Sturmian bounds for Be₂He₂H₃¹⁴⁺ as a piece of the body-centred cubic lattice

Nuclei 1–7, of charges 4, 2, 1, 1, 1, 2, 4, are fixed at (0,1,1), (1,0,0), (1,0,2), (2,1,1), (3,0,2), (3,2,2) and (4,1,1), in units of 0.5/√3. An electron in ℝ³, at distances r₁, …, r₇ from them, has H = −½Δ − 4/r₁ − 2/r₂ − 1/r₃ − 1/r₄ − 1/r₅ − 2/r₆ − 4/r₇ in atomic units. We enclose its ground energy E.

Bounds are rounded outwards (lower ones down, upper ones up), and the ratios Mv/v up for E's lower bound and down for its upper one. Gaps and percentages of −E come from the printed bounds.

The point group C₂ makes the sites within {1,7}, {2,6} and {3,5} equivalent. The table gives the distances Rᵢⱼ, the potential of the other charges Zⱼ, and ⟨H⟩ (rounded up) in each nucleus's own 1s orbital. Distances, overlaps and matrices are shown rounded, but used unrounded.
site | to 1 | to 2 | to 3 | to 4 | to 5 | to 6 | to 7 | Σ Zⱼ/Rᵢⱼ | 1s energy
1 | 0 | 0.5 | 0.5 | 0.577 | 0.957 | 0.957 | 1.15 | 14.3 | −21.9
2 | 0.5 | 0 | 0.577 | 0.5 | 0.816 | 1 | 0.957 | 19.1 | −17.5
3 | 0.5 | 0.577 | 0 | 0.5 | 0.577 | 0.816 | 0.957 | 21.8 | −12.1
4 | 0.577 | 0.5 | 0.5 | 0 | 0.5 | 0.5 | 0.577 | 25.9 | −12.8
Site 1 gives E ≤ −21.9, and merging all 15 units of charge gives E ≥ −112.5.

In the inner product of −½Δ + k²/2, k/rᵢ = Σₙ Pᵢₙ/n, where Pᵢₙ projects on the n² Sturmians of shell n about site i (hydrogen orbitals, all with exponent k). So H ≥ −k²/2 exactly when K = Σ ZᵢPᵢₙ/n is at most k (Birman–Schwinger). Past shell N, replacing 1/n by 1/(N+1) raises K and gives a lower bound on E, while replacing it by 0 gives an upper bound. As Σₙ Pᵢₙ = 1, either leaves a finite matrix.

For N = 1, K ≤ 7.5 + ½Σ ZᵢPᵢ₁, and that sum's nonzero eigenvalues are those of Mᵢⱼ = S(Rᵢⱼ)Zⱼ, with the overlap S(R) = (1+kR)e^(−kR). For a positive v, the top one lies between the least and greatest (Mv)ᵢ/vᵢ (Collatz–Wielandt). At k = 9.6, S(0.5) = 0.048, S(0.577) = 0.026, S(0.816) = 0.0035, S(0.957) = 0.0010, S(1) = 0.00072 and the rest are under 0.0005. Here are M, with its columns summed over equivalent sites, and a v:
M | 1,7 | 2,6 | 3,5 | 4 | v | Mv/v
1 | 4.001 | 0.098 | 0.049 | 0.026 | 1 | 4.173
2 | 0.195 | 2.001 | 0.029 | 0.048 | 1 | 2.274
3 | 0.195 | 0.058 | 1.026 | 0.048 | 1 | 1.327
4 | 0.205 | 0.191 | 0.095 | 1 | 1 | 1.492
So K ≤ 7.5 + 4.173/2 ≤ 9.6, and E ≥ −46.08.
For the upper bound, K ≥ Σ ZᵢPᵢ₁. At k = 4.8, S(0.5) = 0.308, S(0.577) = 0.236, S(0.816) = 0.098, S(0.957) = 0.056, S(1) = 0.048 and S(1.15) = 0.026. Here are M, with its columns summed over equivalent sites, and a v:
M | 1,7 | 2,6 | 3,5 | 4 | v | Mv/v
1 | 4.102 | 0.730 | 0.365 | 0.236 | 5 | 4.827
2 | 1.460 | 2.095 | 0.334 | 0.308 | 3 | 5.059
3 | 1.460 | 0.667 | 1.236 | 0.308 | 2 | 6.349
4 | 1.888 | 1.234 | 0.617 | 1 | 3 | 5.791
So K reaches 4.827 ≥ 4.8, and E ≤ −11.52.

More shells, with k tuned, give these bounds in interval arithmetic. Only functions invariant under C₂ are needed, as the ground state is positive.
N | functions | tail 15/(N+1) | lower | upper | gap/(−E) | time
1 | 4 | 15/2 | −45.3 | −12.0 | 137% | 20 ms
2 | 18 | 5 | −30.6 | −17.2 | 55% | 20 ms
3 | 50 | 15/4 | −26.4 | −21.2 | 21% | 20 ms
4 | 106 | 3 | −25.2 | −23.1 | 8.6% | 40 ms
6 | 320 | 15/7 | −24.62 | −24.12 | 2.1% | 90 ms
8 | 716 | 5/3 | −24.52 | −24.30 | 0.90% | 0.4 s
11 | 1774 | 5/4 | −24.471 | −24.380 | 0.37% | 4.5 s
From N = 6 to 11 the gap falls like N^−2.8. The upper bound passes site 1's −21.9 by N = 4. An uncertified Ritz calculation in 391 Gaussians gives −24.436.

A cut only misprices the weight beyond it. Here, uncertified, are the N = 11 trial state's weights ⟨Pᵢₙ⟩ in percent, the Gaussians' ⟨1/rᵢ⟩ = −∂E/∂Zᵢ, and the same derivative of the N = 2 lower bound.
site | n=1 | 2 | 3 | 4 | 5 | n>5 | ⟨1/rᵢ⟩ | at N=2
1 | 25.4 | 20.4 | 18.1 | 14.7 | 10.5 | 10.9 | 2.20 | 4.60
2 | 11.9 | 28.3 | 28.2 | 15.4 | 9.2 | 7.0 | 1.86 | 2.60
3 | 10.1 | 31.2 | 30.9 | 13.9 | 7.5 | 6.4 | 1.85 | 2.54
4 | 27.3 | 38.0 | 25.1 | 4.0 | 2.8 | 2.8 | 2.50 | 2.62
So ⟨−½Δ⟩ ≈ −24.44 + 8×2.20 + 4×1.86 + 2×1.85 + 2.50 ≈ 6.8. Cutting only some sites from 8 shells to 2 drops the lower bound from −24.52 to −26.81 for {1,7} (9.4% of −E), −25.49 for {2,6} (4.0%), −24.91 for {3,5} (1.6%) and −24.60 for {4} (0.33%).

Multiplying every length by t, at N = 8, with the nuclear repulsion U ≥ 130.3/t:
t | E | gap/(−E) | E + U at least
0.25 | [−59.595, −59.543] | 0.087% | 461
0.5 | [−39.599, −39.520] | 0.20% | 221
0.75 | [−30.07, −29.93] | 0.47% | 143
1 | [−24.52, −24.30] | 0.91% | 105
1.25 | [−20.98, −20.61] | 1.8% | 83.2
1.5 | [−18.63, −18.01] | 3.4% | 68.2
2 | [−16.1, −14.6] | 10% | 49.0
E rises with t (Lieb–Simon), so each row's lower bound holds out to the next, starting from −112.5 at t = 0. That keeps E + U above Be³⁺'s −8 for all t ≤ 2.